Is there a gap in a qutrit chain with the moves 02 ↔ 11 and 10 ↔ 20?

Each site of an infinite chain has the states |0⟩, |1⟩, |2⟩, and H = Σhᵢ, where hᵢ acts on 2 consecutive sites as P₁ + P₂ + 2P₃, with orthogonal projectors on
P₁: 2|02⟩ − |11⟩
P₂: 2|10⟩ + |20⟩
P₃: the span of |12⟩, |21⟩
Bound Δ, the infimum of the positive spectrum over all finite defects and domain walls between zero-energy states.

All bounds are rounded outwards (lower ones down, upper ones up). The percentage width comes from the printed bounds.

Up to period 3, the repeating patterns on which no term acts are 0 and 2.

Upper bounds. H maps a finite defect in such patterns only to other shapes and positions of it, and any positive level among these is at least Δ. A search of hundreds of defects for low levels gave these examples:
- …222 01 222… and …222 101 222… form a closed class, which stays in place. On it 5H = [[11,2], [2,24]]. Here the lowest level is (35 − √185)/10 ≤ 2.140.
- …000 222… and …000 11 222… form a closed class, which stays in place. On it 5H = [[4,−2], [−2,11]]. Here the lowest level is (15 − √65)/10 ≤ 0.6938.
- …222 000… and …222 1 000… form a closed class, which stays in place. On it 5H = [[1,2], [2,14]]. Here the lowest level is (15 − √185)/10 ≤ 0.139853.

On 3 sites, h₁+h₂ splits the strings on which it acts into connected classes:
002 011 (and 2 more with this spectrum): [[4,−2], [−2,1]]/5, eigenvalues 0, 1
010 020 110 120: [[4,2,0,0], [2,5,−2,0], [0,−2,5,2], [0,0,2,11]]/5, characteristic polynomial 125x⁴ − 625x³ + 1035x² − 655x + 128, eigenvalues 0.355, 0.842, 1.47, 2.33
012 (and 2 more with this spectrum): 2
021 102 111 202 211: [[14,0,−2,0,0], [0,8,−2,2,0], [−2,−2,2,0,0], [0,2,0,5,−2], [0,0,0,−2,11]]/5, characteristic polynomial 625x⁵ − 5000x⁴ + 14475x³ − 18100x² + 8924x − 1176, eigenvalues 0.202, 0.757, 1.83, 2.34, …
022 112: [[4,−2], [−2,11]]/5, characteristic polynomial 5x² − 15x + 8, eigenvalues (15 − √65)/10, (15 + √65)/10
121 (and 1 more with this spectrum): 4
210 220: [[14,2], [2,1]]/5, characteristic polynomial 5x² − 15x + 2, eigenvalues (15 − √185)/10, (15 + √185)/10

A short certificate, checked exactly, is M = 0.745{h₁,h₂} + 0.255{h₂,h₃} + {h₁,h₃} + ΣᵢΣ_P aᵢ(P) g(P) Pᵢ ≥ 0, where h = Σg(P) P:
projector | g | a₁, a₂, a₃ | g − Σa
P₁ | 1 | 0.35, 0.27, 0.299 | 0.081
P₂ | 1 | 0.001, 0.755, 0.163 | 0.081
P₃ | 2 | 1.178, 0.64, 0.101 | 0.081
The anticommutators have total weight 1 at each distance up to 2, as in H², and farther terms commute and have products ≥ 0. So the translates of M add up to at most H² − 0.081H, and Δ ≥ 0.081.

Lower bounds. Let εₘ be the least nonzero level of m consecutive terms with open ends. Terms more than 1 apart commute, so their products are ≥ 0, and ‖h‖ ≤ 2. Squaring the block and adding its translates, as Knabe did, then gives Δ ≥ (mεₘ − 2)/(m − 1), which no length below makes positive. More flexibly, a semidefinite program makes Σᵢⱼhᵢhⱼ/(m − |i − j|) − γΣhᵢ/m + Y⊗1 − 1⊗Y ≥ 0 on the block, where Y acts on the excited states of m − 1 terms, within each class of strings that they connect. Over all translates Y cancels and only distant products are missing, so H² ≥ γH and Δ ≥ γ.
m | largest matrix | εₘ ≥ | in the class of | unknowns in Y | γ | seconds
2 | 5 | 0.1398 | 210 | 4 | fails (≈ −0.81) | 0.03
3 | 15 | 0.1398 | 2100 | 39 | 0.139852 | 0.2
4 | 45 | 0.1398 | 21000 | – | not run | 0.07
5 | 135 | 0.1398 | 210000 | – | not run | 0.2
6 | 405 | 0.1398 | 2100000 | – | not run | 0.5

What mattered at m = 3. Each version of that inequality is limited by a worst block state (uncertified), whose products at distance 0, 1, … add up to about the best γ, in units of its energy. With Y = 0 it has 25, 54, 21% of its energy on successive terms (averaged over degenerate states), whereas Y forces equal shares.
version | % of its energy in the leading parts of h | products by distance | γ
Y = 0 | P₂: 63, P₃: 37 | 1.373, −1.835, ≈0 | none
no products beyond distance 1 | P₁: 55, P₃: 30, P₂: 15 | 1.302, −1.463 | none
full | P₂: 68, P₃: 32 | 1.316, −1.176, ≈0 | 0.139852

So 0.139852 ≤ Δ ≤ 0.139853, a width of under 0.001% of the upper bound.